Bose–Hubbard model on the tetragonal lattice at fixed chemical potential: moment bootstrap

Each site of the infinite tetragonal lattice (square layers directly above one another) holds any number of bosons, n = b†b. A site has 4 in-plane bonds and 2 interlayer bonds.
H = −Σ_in-plane (b_i†b_j + h.c.) − 0.1 Σ_interlayer (b_i†b_j + h.c.) + 6 Σ n_i(n_i − 1) − 2 Σ n_i.
Bound e, the lowest energy per site over all particle numbers.

Bounds and proved ranges are rounded outwards (lower ends down, upper ends up). Gaps come from the rounded bounds.

For a first lower bound, dropping (b_i − b_j)†(b_i − b_j) ≥ 0 from every bond leaves 6n(n − 1) − 6.2n on each site. For n = 0, 1, 2, … this convex function starts 0, −6.2, −0.4, 17.4, so e ≥ −6.2.

Trial states give the upper bounds −3.051 from a mean-field product with ⟨n⟩ = 0.86 and |⟨b⟩| = 0.77; −3.107 from a product of clusters of 4 sites.

The bootstrap works with the moments of a large periodic lattice's ground state, which stays a ground state when averaged over the space group, complex conjugation and the global phase. Let 1 be a neighbour of site 0 across an in-plane bond and 2 be a neighbour across an interlayer bond, and average over the choices. Then
e = −2⟨n⟩ + 6⟨b†²b²⟩ − 4⟨b₀†b₁⟩ − 0.2⟨b₀†b₂⟩.
Minimizing this under constraints that the ground state obeys gives a lower bound. For any operators O, the matrix ⟨O†O′⟩ is positive (positivity), and ⟨[H, O]⟩ = 0 (stationarity). As no O can lower the energy, the matrix G(O, O′) = ½⟨O†[H, O′] + O′†[H, O]⟩ is positive too (stability). For example,
G(b, b) = 2⟨n⟩ − 12⟨b†²b²⟩ + 4⟨b₀†b₁⟩ + 0.2⟨b₀†b₂⟩
G(b†, b†) = −2 + 22⟨n⟩ + 12⟨b†²b²⟩ − 4⟨b₀†b₁⟩ − 0.2⟨b₀†b₂⟩
G(n, n) = 4⟨b₀†b₁⟩ + 0.2⟨b₀†b₂⟩
G(b², b²) = −8⟨b†²b²⟩ − 24⟨b†³b³⟩ + 8⟨b₀†²b₀b₁⟩ + 0.4⟨b₀†²b₀b₂⟩
G(b†b², b†b²) = −10⟨b†²b²⟩ − 34⟨b†³b³⟩ − 12⟨b†⁴b⁴⟩ + 8⟨b₀†²b₀b₁⟩ + 0.4⟨b₀†²b₀b₂⟩ + 4⟨b₀†³b₀²b₁⟩ + 0.2⟨b₀†³b₀²b₂⟩
G(b†², b†²) = 16 + 176⟨n⟩ + 152⟨b†²b²⟩ + 24⟨b†³b³⟩ − 16⟨b₀†b₁⟩ − 0.8⟨b₀†b₂⟩ − 8⟨b₀†²b₀b₁⟩ − 0.4⟨b₀†²b₀b₂⟩
G(b, b†b²) = −10⟨b†²b²⟩ − 12⟨b†³b³⟩ + 4⟨b₀†²b₀b₁⟩ + 0.2⟨b₀†²b₀b₂⟩

The first rung is positivity for the operators 1, b₀², b₀³, and b, b† and n on site 0 and its 6 neighbours. Later rungs add stationarity and stability, which grow with the moments in use, and these groups of operators with their adjoints (not counting any that the first rung has):
hops (12 operators): b_i†b_j, n_j on bonds at site 0
far (36 operators): b within two steps
cubics (62 operators): b_i, n_i b_i, n_i b_j, b_i†b_j² on the hops' bonds
pairs (25 operators): b_i², b_i b_j there
quartics (37 operators): b_i†²b_i², b_i†²b_i b_j, n_i n_j there
integers: ⟨O†(n₀ − m)(n₀ − m − 1)O′⟩ is positive, for m = 0…3 and O of degree 2 or less
Each dual certificate is checked in interval arithmetic. Its residual is controlled by a priori bounds ⟨b†ᵏbᵏ⟩ ≤ 1.6, 0.79, 0.47, 0.35, … for k = 1, 2, …, which follow from G(bᵏ, bᵏ) ≥ 0.

Each row keeps the earlier constraints. Where there was a choice, the first column shows the gap that each candidate would leave, and the best was taken. Gaps to −3.107 are relative to the size of the best trial state's hopping energy, which is 2.49.
gap if added | added | moments | largest matrix | e ≥ | gap | seconds (other candidates excluded)
– | first rung | 15 | 8 | −6.202 | 124% | 0.03
– | stationarity and stability | 27 | 8 | −6.202 | 124% | 0.03
hops 30%, far 124%, cubics 25%, pairs 124%, quartics 115%, integers 124% | cubics | 121 | 38 | −3.736 | 25% | 0.1
hops 19%, far 23%, pairs 22%, quartics 20%, integers 19% | hops | 188 | 38 | −3.581 | 19% | 0.2
far 18%, pairs 18%, quartics 16%, integers 16% | quartics | 893 | 57 | −3.499 | 16% | 3
far 13%, pairs 15%, integers 14% | far | 1251 | 57 | −3.420 | 13% | 7
pairs 11%, integers 11% | integers | 1251 | 57 | −3.371 | 11% | 8
– | pairs | 1251 | 57 | −3.369 | 11% | 9
The last rung has 112 stationarity equations. Its gap is 25% without stability, 16%* without quartics, 15% without cubics, 14% without far, 13% without hops and still 11% without any one of integers, stationarity or pairs. An asterisk means that the solver stalled short of the optimum, and the entry is the best that was certified with those constraints or some of them.

Some optimal moments of the first and last rungs follow. They are uncertified, and quantities at an optimum use their unrounded values. Extremizing a moment on the last rung, with the energy held below the best trial state's, proves a range for it. A dash marks a first-rung moment that isn't in e, or a range that wasn't calculated.
moment | first rung | last rung | proved range
⟨n⟩ | 1.02 | 0.89 | 0.77 to 1.01
⟨b†²b²⟩ | 0.02 | 0.17 | 0.08 to 0.25
⟨b₀†b₁⟩ | 1.02 | 0.63 | 0.45 to 0.69
⟨b₀†b₂⟩ | 1.017 | 0.490 | –
⟨n₀n₁⟩ | – | 0.750 | –
⟨b†³b³⟩ | – | 0.014 | –
At the last optimum, G(b, b†b²)² ≤ G(b, b) G(b†b², b†b²) reads 0.595² ≤ 2.35 × 0.542. The bounds leave open whether the density is exactly 1. Maximizing e under the same constraints, with no trial state, gives e ≤ −1.921. In all, −3.369 ≤ e ≤ −3.107. Fitted to the last rung's moments, the operator A ≈ b₀ + 1.83n₀b₀ − 0.42 Σ_in-plane b_j − 0.035 Σ_interlayer b_j + 0.088n₀ Σ_in-plane b_j − 0.023n₀ Σ_interlayer b_j − 0.094 Σ_in-plane n_j b_j − 0.19 Σ_interlayer n_j b_j has ⟨A†A⟩ = 0.0037 before rounding, against 0.89 for its first term alone, so its square is a nearly tight constraint.

With stationarity, stability, cubics, hops and quartics added, at other chemical potentials:
coefficient of Σ n | e ≥ | trial state's e | ⟨n⟩
4 | −0.029 | −0.004 | 0.02 to 0.21
1 | −1.18 | −0.94 | 0.40 to 0.77
−5 | −6.47 | −6.06 | 0.90 to 1.29
−8 | −10.18 | −9.72 | 1.14 to 1.56